Two-electron density-matrix bounds for nitrosobenzene (C₆H₅NO), (10e, 9o)

The model geometry is planar Cs, with these bond lengths in Å: N–O 1.23; C1–N 1.40; C1–C2 1.40; C1–C6 1.40; C2–C3 1.38; C3–C4 1.39; C4–C5 1.39; C5–C6 1.38; C2–H1 1.08; C3–H2 1.08; C4–H3 1.08; C5–H4 1.08; C6–H5 1.08. Angles: C6–C1–C2 120°, N–C1–C2 116°, C3–C2–C1 120°, C5–C6–C1 120°, O–N–C1 118°, H1–C2–C1 119°, H5–C6–C1 119°, H2–C3–C2 120°, H4–C5–C6 120°, H3–C4–C3 120°. Dihedral: O–N–C1–C2 180°. H is the Coulomb Hamiltonian of 10 electrons in the 9 natural orbitals of a ¹A′ CASSCF/6-31G solution, with 23 inner orbitals (23 a′) kept full. This finite model is defined by its integrals in double precision, and its lower bounds say nothing about the continuum.

Orbitals (Cs labels; main atomic weights):
1 (a′): mixed; N 2s 39%, O 2s 24%, N 2p 20%
2 (a″): π(C–C); C1 2p 20%, C2 2p 16%, C6 2p 16%
3 (a″): π(N–O, C–N, C–C); C4 2p 25%, C1 2p 23%, N 2p 21%
4 (a″): π(C2–C3, C5–C6); C6 2p 26%, C3 2p 26%, C2 2p 24%
5 (a″): π(N–O); O 2p 48%, N 2p 21%, C4 2p 9%
6 (a″): π*(N–O); N 2p 34%, O 2p 34%, C2/C6 2p 14%
7 (a″): π*(C2–C3, C5–C6); C3/C6 2p 50%, C5 2p 25%
8 (a″): π*(N–O, C–N, C–C); C1/C4 2p 51%, N 2p 19%
9 (a″): π*(C–C); C2/C6 2p 33%, C3/C5 2p 32%, C1 2p 18%

The determinant Φ with occupations |222220000⟩ lies at −359.1881 hartree. E is H's lowest singlet eigenvalue, in millihartree (mEh) from there, and −E will be called the correlation energy. How closely does each positivity condition bound E, and what does it forbid?

Energy bounds are rounded outwards (lower ones down, upper ones up). The gaps and percentages that follow come from the printed numbers, and are rounded down where marked ≥.

⟨H⟩ is linear in the one- and two-electron density matrices (the moments), so its minimum under conditions that every state obeys is a lower bound, here certified in interval arithmetic. The minimizing moments are called the optimum. With annihilators a, occupations n = a†a and their total N, ⟨B†B⟩ ≥ 0 for any linear combination B of monomials aa (D), a†a† (Q) or a†a (G). For aaa (T1) or a†aa (T2), the three-electron terms cancel in ⟨B†B + BB†⟩ ≥ 0. The moments are spin-invariant, and obey the sum rules ⟨X(N − 10)⟩ = ⟨XS_z⟩ = 0 for X = 1 or a†a. So the 10 electrons form 15 singlet and 30 triplet pairs, and the 8 holes 10 and 18. The 1,218 distinct moments fill blocks of these sizes.
operators | A′ | A″
D, Q, spin 0 | 37 | 8
D, Q, spin 1 | 28 | 8
G, spin 0 | 65 | 16
G, spin 1 | 65 | 16
T1, spin 1/2 | 64 | 176
T1, spin 3/2 | 28 | 56
T2, spin 1/2 | 193 | 536
T2, spin 3/2 | 92 | 232

H couples Φ by V = 121 mEh to a function with occupations |222202000⟩ that lies Δ = 552 above it, so those two alone reach about Δ/2 − √(V² + Δ²/4) = −25. Full CI (2,940 ¹A′ functions) gives a state Ψ with the leading weights |222220000⟩ 0.815, |222202000⟩ 0.038, |221211010⟩ 0.023, |222020200⟩ 0.020, |212120101⟩ 0.011, |221120110⟩ 0.011 and occupations 1.995, 1.958, 1.909, 1.896, 1.846, 0.164, 0.103, 0.089, 0.039. Ψ proves E ≤ −134.710 and is numerically exact, so a lower bound's gap to that is its own slack. Among cheaper upper bounds, CISD (163 functions) gives −119.6, CISDT (659 functions) gives −121.2 and CISDTQ (1,575 functions) gives −134.03.

In the ladder, Pauli caps each spin orbital at one electron. An eigenvalue is the least value of a condition's mean square over B with coefficients of norm 1, and the last column has those below −10⁻⁵ of the next two conditions, at each optimum.
conditions | E ≥ | gap | gap over −E | seconds | eigenvalues
D | −6326 | 6191.29 | 4596% | 0.8 | Q −4.0, G −20
D+Pauli | −4883 | 4748.29 | 3525% | 1.1 | Q −1.0, G −7.4
DQ | −899 | 764.29 | 567% | 1.0 | G −3.0, T1 −0.50
DG | −166.5 | 31.79 | 24% | 1.6 | Q −0.075, T1 −0.075
DQG | −152.86 | 18.15 | 13% | 2.1 | T1 −0.018, T2 −0.024
DQG+T1 | −140.68 | 5.97 | 4.4% | 4.0 | T2 −0.0051
DQG+T2 | −135.527 | 0.817 | 0.61% | 39 | T1 −0.00008
DQG+T1+T2 | −135.522 | 0.812 | 0.60% | 37 | –

D alone lets orbital 1 [mixed] hold 5.00 electrons, and Pauli closes 23% of the D gap.

The D+Pauli optimum violates Q, for example on orbital 1 [mixed]. For B = a†₁↑a†₁↓, B†B = (1−n₁↑)(1−n₁↓) = 1 − n₁↑ − n₁↓ + n₁↑n₁↓ has the mean 0.003 in Ψ, but −1.000 in that optimum. In all, Q closes 84% of the D+Pauli gap. Imposing this inequality alone gives E ≥ −4421, or 12% of the gain from Q.

The DQ optimum violates G, for example on orbitals 6 [π*(N–O)], 8 [π*(N–O, C–N, C–C)] and 9 [π*(C–C)]. Take B₁ = a†₆↑a₈↑ and B₂ = a†₈↓a₉↓.
rounded mean of | Ψ | DQ
B₁†B₁ = (1−n₆↑)n₈↑ = n₈↑ − n₆↑n₈↑ | 0.041 | 0.281
B₂†B₂ = (1−n₈↓)n₉↓ = n₉↓ − n₈↓n₉↓ | 0.018 | −0.235
B₁†B₂ = a†₈↑a₆↑a†₈↓a₉↓ = a†₈↑a†₈↓a₉↓a₆↑ | −0.001 | 0.827
The last column's −0.235 for B₂ is already impossible, and the cross term makes it worse. For B = B₁ − B₂, ⟨B†B⟩ = 0.281 − 0.235 − 2×0.827 = −1.608, against 0.061 in Ψ. In all, G closes 98% of the DQ gap. Imposing this 2×2 block alone gains next to nothing. All of G on these 3 orbitals gains next to nothing.

The DG optimum violates Q, for example on orbitals 1 [mixed], 5 [π(N–O)] and 6 [π*(N–O)]. Take B₁ = a†₆↑a†₆↓, B₂ = a†₅↑a†₅↓ and B₃ = a†₁↑a†₁↓.
rounded mean of | Ψ | DG
B₁†B₁ = (1−n₆↑)(1−n₆↓) = 1 − n₆↑ − n₆↓ + n₆↑n₆↓ | 0.891 | 0.877
B₂†B₂ = (1−n₅↑)(1−n₅↓) = 1 − n₅↑ − n₅↓ + n₅↑n₅↓ | 0.051 | 0.050
B₃†B₃ = (1−n₁↑)(1−n₁↓) = 1 − n₁↑ − n₁↓ + n₁↑n₁↓ | 0.003 | 0.006
B₁†B₂ = a₆↓a₆↑a†₅↑a†₅↓ = a†₅↑a†₅↓a₆↓a₆↑ | −0.194 | −0.225
B₁†B₃ = a₆↓a₆↑a†₁↑a†₁↓ = a†₁↑a†₁↓a₆↓a₆↑ | −0.035 | −0.082
B₂†B₃ = a₅↓a₅↑a†₁↑a†₁↓ = a†₁↑a†₁↓a₅↓a₅↑ | 0.010 | −0.005
For B = B₁ + 2B₂ + 2B₃, the last column gives ⟨B†B⟩ = 0.877 + 4×0.050 + 4×0.006 − 4×0.225 − 4×0.082 − 8×0.005 = −0.167, against 0.271 in Ψ. In all, Q closes 43% of the DG gap. Imposing this 3×3 block alone gives E ≥ −165.8, or 5.1% of the gain from Q. All of Q on these 3 orbitals gives E ≥ −165.3, or 8.8% of that gain.

The DQG optimum violates T1, for example on orbitals 2 [π(C–C)], 4 [π(C2–C3, C5–C6)], 7 [π*(C2–C3, C5–C6)], 8 [π*(N–O, C–N, C–C)] and 9 [π*(C–C)]. Take B₁ = a₉↓a₈↑a₄↑ and B₂ = a₈↑a₇↓a₂↑ (braces are anticommutators).
rounded mean of | Ψ | DQG
{B₁†, B₁} = n₄↑n₈↑n₉↓ + (1−n₄↑)(1−n₈↑)(1−n₉↓) = 1 − n₄↑ − n₈↑ − n₉↓ + n₄↑n₈↑ + n₄↑n₉↓ + n₈↑n₉↓ | 0.0404 | 0.0430
{B₂†, B₂} = n₂↑n₇↓n₈↑ + (1−n₂↑)(1−n₇↓)(1−n₈↑) | 0.0184 | 0.0031
{B₁†, B₂} = −[n₈↑ + (1−n₈↑)]a†₄↑a†₉↓a₇↓a₂↑ = −a†₄↑a†₉↓a₇↓a₂↑ | 0.0190 | 0.0174
In the last column the cross term's size exceeds the Cauchy–Schwarz limit √(0.0430×0.0031) = 0.0115. For B = B₁ − 2B₂, ⟨B†B + BB†⟩ = 0.0430 + 4×0.0031 − 4×0.0174 = −0.0142, against 0.0380 in Ψ. In all, T1 closes 67% of the DQG gap. Imposing this 2×2 block alone gives E ≥ −152.83, or 0.2% of the gain from T1. All of T1 on these 5 orbitals gives E ≥ −152.28, or 4.8% of that gain.

The DQG optimum violates T2, for example on orbitals 2 [π(C–C)], 4 [π(C2–C3, C5–C6)] and 8 [π*(N–O, C–N, C–C)]. For B = a†₄↓a₈↑a₂↑, {B†, B} = n₂↑(1−n₄↓)n₈↑ + (1−n₂↑)n₄↓(1−n₈↑) = n₄↓ − n₂↑n₄↓ + n₂↑n₈↑ − n₄↓n₈↑ has the mean 0.011 in Ψ, but −0.004 in that optimum. In all, T2 closes 95% of the DQG gap. Imposing this inequality alone gives E ≥ −152.84, or 0.1% of the gain from T2. All of T2 on these 3 orbitals gives E ≥ −152.76, or 0.6% of that gain.

The DQG+T1 optimum violates T2, for example on orbitals 1 [mixed] and 9 [π*(C–C)]. For B = a†₁↓a₉↓a₁↑, {B†, B} = n₁↑(1−n₁↓)n₉↓ + (1−n₁↑)n₁↓(1−n₉↓) = n₁↓ − n₁↑n₁↓ + n₁↑n₉↓ − n₁↓n₉↓ has the rounded mean 0.0000 in Ψ, but −0.0006 in that optimum. In all, T2 closes 86% of the DQG+T1 gap. Imposing this inequality alone gains next to nothing. All of T2 on these 2 orbitals gains next to nothing.

The optima's moments, here and above, are uncertified. In this selection, n with no arrow counts both spins, and S is an orbital's spin.
rounded mean of | Ψ | DQG+T1+T2 | DQG+T1 | DQG | DQ
n₁ | 1.995 | 1.995 | 1.993 | 1.994 | 2.000
n₂ | 1.958 | 1.957 | 1.957 | 1.946 | 1.000
n₃ | 1.909 | 1.908 | 1.905 | 1.901 | 1.000
n₄ | 1.896 | 1.894 | 1.883 | 1.882 | 1.000
n₅ | 1.846 | 1.844 | 1.837 | 1.833 | 1.000
n₆ | 0.164 | 0.166 | 0.177 | 0.183 | 1.000
n₇ | 0.103 | 0.106 | 0.115 | 0.114 | 1.000
n₈ | 0.089 | 0.090 | 0.094 | 0.096 | 1.000
n₉ | 0.039 | 0.039 | 0.039 | 0.051 | 1.000
a†₆↑a†₆↓a₅↓a₅↑ | −0.194 | −0.196 | −0.204 | −0.216 | −0.006
a†₇↑a†₇↓a₄↓a₄↑ | −0.148 | −0.148 | −0.151 | −0.143 | 0.275
a†₈↑a†₈↓a₃↓a₃↑ | −0.083 | −0.083 | −0.086 | −0.096 | −0.603
S₆·S₈ | −0.022 | −0.022 | −0.021 | −0.017 | 0.145
S₃·S₅ | −0.021 | −0.021 | −0.019 | −0.011 | −0.067

So −135.522 ≤ E ≤ −134.710. CISD provably holds at least 119.6/152.86 ≥ 78.2% of the correlation energy by DQG, and 119.6/135.522 ≥ 88.2% by DQG+T1+T2.